Two-dimensional H in a cavity of radius 1.5 and in an electric field of 6: a lower bound from the local energy, built term by term

An electron moves in the xz plane at distance r from a nucleus of charge 1 fixed at the origin. An electric field of 6 is parallel to z. A hard wall confines it to r ≤ 1.5. E is the ground-state energy. In atomic units
  H = −∇²/2 + V, with V = 6z − 1/r.
A large variational calculation gives E ≈ −3.33780 (computed). The task is to prove a lower bound without a basis set.

The configurations are |z| ≤ r with r ≤ 1.5. The lowest state is unique and has no nodes, so it is a function of r and z. With Δ = ∇²,
  |∇r|² = 1, |∇z|² = 1, ∇r·∇z = z/r, Δr = 1/r, Δz = 0.

The local energy of φ = exp(−S) is
  W = Hφ/φ = V + ΔS/2 − |∇S|²/2.
For any state ψ of this form, integration by parts gives ⟨ψ|H − W|ψ⟩ = ∫|∇ψ − ψ∇φ/φ|²/2 ≥ 0, so E ≥ inf W (Barta's inequality). Here S must be finite inside the region. It may have cusps, but no kink across a line, which would add a delta function to W. W is concave in the coefficients of S, so optimizing them is a convex problem with one constraint for each configuration, and only a few constraints are active. Adding a multiple of f to S changes W at the rate Δf/2 − ∇S·∇f. It can raise the best bound by at most its coefficient times the sum of these rates, weighted by the active constraints' Lagrange multipliers. Limits are for ε → 0⁺. Where W diverges, the constraint is that its leading coefficient is not negative, and the rates are those of that coefficient. The rates use the printed coefficients. Multipliers and optimized values are only computed. The multipliers add up to 1, apart from those where W diverges, and negligible ones are left out. “Proved” means that W ≥ the bound, with its denominators cleared, was verified rigorously for all configurations by Bernstein subdivision. Proved bounds are rounded down, and the gaps and their percentages come from the bounds and E as printed.

Start with S = αr + βz + γ ln(1.5 − r), for which
  W = (α − 2)/(2r) − β²/2 + 6z − γ/(2r(1.5 − r)) − γ/(2(1.5 − r)²) − (α − γ/(1.5 − r))²/2 − βz(α − γ/(1.5 − r))/r.
With γ = −0.7, β = 1.5 and α = 1.55, E ≥ −5.5 is proved, which leaves a gap of 2.2 to the computed E.
At the optimum, the active constraints are:
  (1) r = 1.14, z = −1.14 (along −z): multiplier 0.66
  (2) r = 0.07, z = 0.07 (along +z): multiplier 0.32
  (3) r = 1.39, z = 1.39 (along +z): multiplier 0.02
Constraint (1) lies on z = −r, where
  W = (α − 2)/(2r) − 6r − γ/(r(3 − 2r)) − 2γ/(3 − 2r)² − (α − β − 2γ/(3 − 2r))²/2.

Each new term comes from a scan of simple ones, with constants sized from the variational wave function. Every candidate in turn is added, with all the coefficients roughly optimized, and one is picked by how much of the gap it closes, with a penalty for a long Δf. The other candidates shown are sampled afterwards, favouring those that gain, but leaving out any that beat it or nearly tie. Pairs of the candidates shown are tried too, though some may be skipped. A pair is kept only if it looks clearly better than those tried that include the term picked and have no tiny coefficient. The search also tries dropping a term that it added earlier, or changing any constant in it. These tries are reported only when they are adopted.

Round 1. About 50 candidates are tried for a term δf, including these:
  f = 1/(3 + r − z), Δf = −1/(r(3 + r − z)²) + 4/(3 + r − z)³ − 4z/(r(3 + r − z)³).
  f = z³/r², Δf = 6z/r² − 8z³/r⁴.
  f = ln(0.5 + r − z), Δf = 1/(r(0.5 + r − z)) − 2/(0.5 + r − z)² + 2z/(r(0.5 + r − z)²).
  f = 1/(1 + r − z), Δf = −1/(r(1 + r − z)²) + 4/(1 + r − z)³ − 4z/(r(1 + r − z)³).
With all the coefficients optimized again:
  f | rates at (1), (2), (3) | weighted sum | best δ | bound
  1/(3 + r − z) | 0.15, −0.79, −0.040 | −0.15 | −9.2 | −4.70
  z³/r² | 2.9, −18, −10 | −4.0 | −0.031 | −5.36
  ln(0.5 + r − z) | −1.5, 14, 0.72 | 3.5 | 0.50 | −4.52
  1/(1 + r − z) | 0.44, −7.1, −0.36 | −2.0 | −0.91 | −4.50
Keep 1/(1 + r − z), so that S = αr + βz + γ ln(1.5 − r) + δ/(1 + r − z).
With δ = −0.9, γ = −0.8, β = 1.9 and α = 0.6, E ≥ −4.52 is proved, which leaves a gap of 1.2.
At the optimum, the active constraints are:
  (1) r = 0.97, z = −0.97 (along −z): multiplier 0.95
  (2) r = 1.41, z = 1.41 (along +z): multiplier 0.03
  (3) r = 0.027, z = −0.027 (along −z): multiplier 0.02
Constraint (2) lies on z = r, where
  W = (α − δ − 2)/(2r) + 6r − γ/(r(3 − 2r)) − 2γ/(3 − 2r)² − (α + β − 2γ/(3 − 2r))²/2.

Round 2. About 45 candidates are tried for a term ηf, including these:
  f = z²/(2 + r)², Δf = 2/(2 + r)² − 10z²/(r(2 + r)³) + 6z²/(2 + r)⁴.
  f = z³, Δf = 6z.
  f = z³/(2 + r)², Δf = 6z/(2 + r)² − 14z³/(r(2 + r)³) + 6z³/(2 + r)⁴.
  f = r³z, Δf = 15rz.
  f = 1/(0.5 + r + z), Δf = −1/(r(0.5 + r + z)²) + 4/(0.5 + r + z)³ + 4z/(r(0.5 + r + z)³).
With all the coefficients optimized again:
  f | rates at (1), (2), (3) | weighted sum | best η | bound
  z²/(2 + r)² | −0.097, −1.7, 0.22 | −0.14 | −2.6 | −4.22
  z³ | −1.7, −64, −0.079 | −3.5 | −0.21 | −4.10
  z³/(2 + r)² | −0.0091, −4.2, −0.019 | −0.14 | −2.0 | −4.33
  r³z | −5.5, −110, −0.0054 | −8.5 | −0.12 | −3.76
  1/(0.5 + r + z) | −2.1, 2.1, −74 | −3.4 | −0.072 | −4.37
Keep r³z, so that S = αr + βz + γ ln(1.5 − r) + δ/(1 + r − z) + ηr³z.
With η = −0.12, δ = −1.2, γ = −0.97, β = 1.98 and α = 0.46, E ≥ −3.79 is proved, which leaves a gap of 0.45.
At the optimum, the active constraints are:
  (1) r = 0.16, z = 0 (at 90° to +z): multiplier 0.605
  (2) r = 1.1, z = −1.1 (along −z): multiplier 0.39
  (3) r = 1.43, z = 0.5 (at 70° to +z): multiplier 0.005

Round 3. Try other constants in the term 1/(1 + r − z), written as 1/(k + r − z):
  k = 0.2: −4.76
  k = 0.5: −4.20
  k = 3: −3.57
  k = 5: −3.65
Keep k = 3, so that S = αr + βz + γ ln(1.5 − r) + δ/(3 + r − z) + ηr³z.
With η = −0.23, δ = −15, γ = −0.9, β = 2.7 and α = −0.19, E ≥ −3.58 is proved, which leaves a gap of 0.24.
At the optimum, the active constraints are:
  (1) r = 0.75, z = −0.65 (at 150° to +z): multiplier 0.86
  (2) r = 0.09, z = 0.09 (along +z): multiplier 0.08
  (3) r = 1.36, z = −1.21 (at 153° to +z): multiplier 0.06

Round 4. About 45 candidates are tried for a term ζf, including these:
  f = r², Δf = 4.
  f = z/(0.5 + r), Δf = 2z/(0.5 + r)³ − 3z/(r(0.5 + r)²).
  f = rz, Δf = 3z/r.
  f = 1/(1 + r − z).
  f = ln(0.2 + z²), Δf = 2/(0.2 + z²) − 4z²/(0.2 + z²)².
  f = z³/(2 + r)².
  f = rz², Δf = 2r + 5z²/r.
With all the coefficients optimized again:
  f | rates at (1), (2), (3) | weighted sum | best ζ | bound
  r² | 1.32, 1.43, −16.5 | 0.26 | 0.073 | −3.562
  z/(0.5 + r) | 0.26, −8.4, 0.89 | −0.40 | −0.16 | −3.521
  rz | −1.05, 0.933, 14.7 | 0.054 | no gain (meaning under about 1% of what is left to gain)
  1/(1 + r − z) | 0.22, −5.6, 1.0 | −0.20 | −0.27 | −3.553
  ln(0.2 + z²) | −0.44, 1.7, −8.8 | −0.77 | −0.048 | −3.555
  z³/(2 + r)² | −0.17, 0.039, 1.5 | −0.053 | −0.27 | −3.566
  rz² | 2.03, 0.239, −24.7 | 0.28 | 0.13 | −3.558
Keep z/(0.5 + r), so that S = αr + βz + γ ln(1.5 − r) + δ/(3 + r − z) + ηr³z + ζz/(0.5 + r).
With ζ = −0.16, η = −0.24, δ = −13, γ = −0.89, β = 2.82 and α = −0.024, E ≥ −3.525 is proved, which leaves a gap of 0.19.
At the optimum, the active constraints are:
  (1) r = 0.77, z = −0.58 (at 139° to +z): multiplier 0.86
  (2) r = 1.32, z = −0.99 (at 139° to +z): multiplier 0.1
  (3) r = 0.12, z = 0.07 (at 54° to +z): multiplier 0.02
  (4) r = 0.022, z = −0.022 (along −z): multiplier 0.02

Round 5. About 40 candidates are tried for a term κf, including these:
  f = r².
  f = ln(0.5 + r² − z²), Δf = 2/(0.5 + r² − z²) − 4r²/(0.5 + r² − z²)² + 4z²/(0.5 + r² − z²)².
  f = z², Δf = 2.
  f = r²/(0.5 + r), Δf = 4/(0.5 + r) − 5r/(0.5 + r)² + 2r²/(0.5 + r)³.
With all the coefficients optimized again:
  f | rates at (1), (2), (3), (4) | weighted sum | best κ | bound
  r² | 1.0, −12, 1.3, 2.0 | −0.27 | −0.072 | −3.510
  ln(0.5 + r² − z²) | −1.4, −6.2, 1.3, 2 | −1.8 | −0.010 | −3.506
  z² | 1.4, −5.4, 0.67, 0.96 | 0.70 | 0.059 | −3.487
  r²/(0.5 + r) | 0.13, −4.5, 1.6, 3.6 | −0.23 | −0.14 | −3.504
Keep z², so that S = αr + βz + γ ln(1.5 − r) + δ/(3 + r − z) + ηr³z + ζz/(0.5 + r) + κz².
With κ = 0.06, ζ = −0.24, η = −0.21, δ = −12, γ = −0.915, β = 2.859 and α = 0.077, E ≥ −3.493 is proved, which leaves a gap of 0.16.
At the optimum, the active constraints are:
  (1) r = 0.72, z = −0.72 (along −z): multiplier 0.66
  (2) r = 0.25, z = 0.22 (at 28° to +z): multiplier 0.12
  (3) r = 0.8, z = −0.62 (at 141° to +z): multiplier 0.1
  (4) r = 1.32, z = −0.98 (at 138° to +z): multiplier 0.08
  (5) r = 0.04, z = −0.04 (along −z): multiplier 0.02
  (6) r = 1.36, z = −1.36 (along −z): multiplier 0.02

Round 6. About 40 candidates are tried for a term νf, including these:
  f = r²z, Δf = 8z.
  f = ln(0.2 + r + z), Δf = 1/(r(0.2 + r + z)) − 2/(0.2 + r + z)² − 2z/(r(0.2 + r + z)²).
  f = z²/r, Δf = 2/r − 3z²/r³.
  f = r².
The rates are left out, because not all their weighted sums are reliable.
With all the coefficients optimized again:
  f | best ν | bound
  r²z | −0.27 | −3.454
  ln(0.2 + r + z) | 0.0070 | −3.485
  z²/r | −0.014 | −3.478
  r² | 0.14 | −3.471
Keep r²z, so that S = αr + βz + γ ln(1.5 − r) + δ/(3 + r − z) + ηr³z + ζz/(0.5 + r) + κz² + νr²z.
With ν = −0.3, κ = 0.13, ζ = −0.2, η = −0.05, δ = −17, γ = −0.988, β = 3.228 and α = −0.427, E ≥ −3.456 is proved, which leaves a gap of 0.12.

In all, S = −0.427r + 3.228z − 0.988 ln(1.5 − r) − 17/(3 + r − z) − 0.05r³z − 0.2z/(0.5 + r) + 0.13z² − 0.3r²z
gives E ≥ −3.456. The gap is 5.5% of the first one. Optimized, all the terms give −3.454, and leaving out one that was added earlier would give:
  without 1/(3 + r − z): −4.02
  without r³z: −3.469
  without z/(0.5 + r): −3.516
  without z²: −3.502